Certified correlations of the spin-½ Heisenberg para-phenylene chain

Each cell n ∈ ℤ has spins aₙ, bₙ, cₙ, dₙ, fₙ and gₙ of length ½ (ħ = 1), and

H = Σₙ [−aₙ·bₙ − aₙ·cₙ − bₙ·dₙ − cₙ·fₙ − dₙ·gₙ − fₙ·gₙ + gₙ·aₙ₊₁].

Bound the mean of O = fₙ·bₙ₊₁, averaged over n, in every ground state, and then other correlations.

Bounds, including those on probabilities, are rounded outwards (lower ones down, upper ones up). Widths and probabilities come from the printed bounds.

The spectrum of O runs from −0.75 to 0.25. A matrix-product state of bond dimension χ = 48 has energy at most U = −1.9166 per cell. A ground state of H is a trial state for H + tΣₙO, so if that operator's energy is at least L(t), then t⟨O⟩ ≥ L(t) − U.

For t = 0.5, that operator is the sum of the translates of

K = −a₂·b₂ − a₂·c₂ − b₂·d₂ − c₂·f₂ − d₁·g₁ − f₁·g₁ + g₁·a₂ + 0.5 f₁·b₂.

The lowest sectors of K begin at −2.024 for total spin 0, −2.1694 for 1 and −2.041 for 2. So ⟨O⟩ ≥ (−2.170 + 1.9166)/0.5 ≥ −0.507.

For t = −0.25, take

K = −a₂·b₂ − a₂·c₂ − b₂·d₂ − c₂·f₂ − d₁·g₁ − f₁·g₁ + g₁·a₂ − 0.25 f₁·b₂.

The lowest sectors of K begin at −1.872004 for total spin 1, −1.845 for 2 and −1.749 for 3. So ⟨O⟩ ≤ (−1.873 + 1.9166)/(−0.25) ≤ −0.174.

Averaged over translations, any state's density matrix on the consecutive sites a₁, b₁, c₁, d₁, f₁, g₁, a₂, b₂, c₂, d₂, f₂ (written a₁…f₂) has equal marginals on its first and last five spins. Minimizing the energy over all such matrices, at round values of t picked with hindsight from the optimization below, gives:

t | L(t) | ⟨O⟩
−0.5 | −1.848 | ≤ −0.137
−0.2 | −1.8777 | ≤ −0.194
−0.1 | −1.9073 | ≤ −0.093
0.2 | −2.0183 | ≥ −0.509
0.5 | −2.153 | ≥ −0.473
1 | −2.412 | ≥ −0.496

With t optimized for each side, and shown rounded, the interval closes as follows. Each row rests on separate certificates, which are not printed. Widths are fractions of the operator's spectral range.

best cluster tried of each length, by L(0) | L(0) | best t (lower, upper) | ⟨O⟩ | width | time
d₁…f₂ | −1.946 | 0.47, −0.303 | −0.505 to −0.183 | 32% | 0.2 s
a₁…c₂ | −1.945 | 0.446, −0.282 | −0.495 to −0.186 | 31% | 0.2 s
d₁…a₃ | −1.941 | 0.416, −0.282 | −0.488 to −0.194 | 29% | 0.9 s
a₁…f₂ | −1.941 | 0.466, −0.297 | −0.472 to −0.212 | 26% | 2 s

Without any U, a₁…f₂ allows −0.75 to 0.25; with U = −1.74999 (χ = 1), −0.630 to 0.170; with U = −1.896 (χ = 2), −0.508 to −0.146; with U = −1.9081 (χ = 4), −0.489 to −0.184.

The same method bounds other means. The last two columns, from the density matrix that gives L(0) and from the trial state, are uncertified.

operator | spectral range | proved on a₁…f₂ | width | at L(0) | trial state
aₙ·bₙ | 1 | 0.196 to 0.248 | 5.2% | 0.231 | 0.227
bₙ·dₙ | 1 | 0.218 to 0.25 | 3.2% | 0.247 | 0.245
gₙ·aₙ₊₁ | 1 | −0.596 to −0.439 | 16% | −0.523 | −0.516
bₙ·cₙ | 1 | 0.210 to 0.25 | 4.0% | 0.250 | 0.250
fₙ·aₙ₊₁ | 1 | −0.392 to −0.210 | 18% | −0.303 | −0.285
aₙ·dₙ | 1 | 0.162 to 0.245 | 8.3% | 0.218 | 0.209
fₙ·bₙ₊₁ | 1 | −0.472 to −0.212 | 26% | −0.357 | −0.310
cₙ·aₙ₊₁ | 1 | −0.351 to −0.152 | 20% | −0.253 | −0.228
aₙ·gₙ | 1 | 0.093 to 0.240 | 15% | 0.181 | 0.170

These averages over n have consequences. The spins gₙ and aₙ₊₁ are entangled for at least some n, as −0.439 < −0.25, the limit for separable states, and form a singlet with mean probability 68.9 to 84.6%.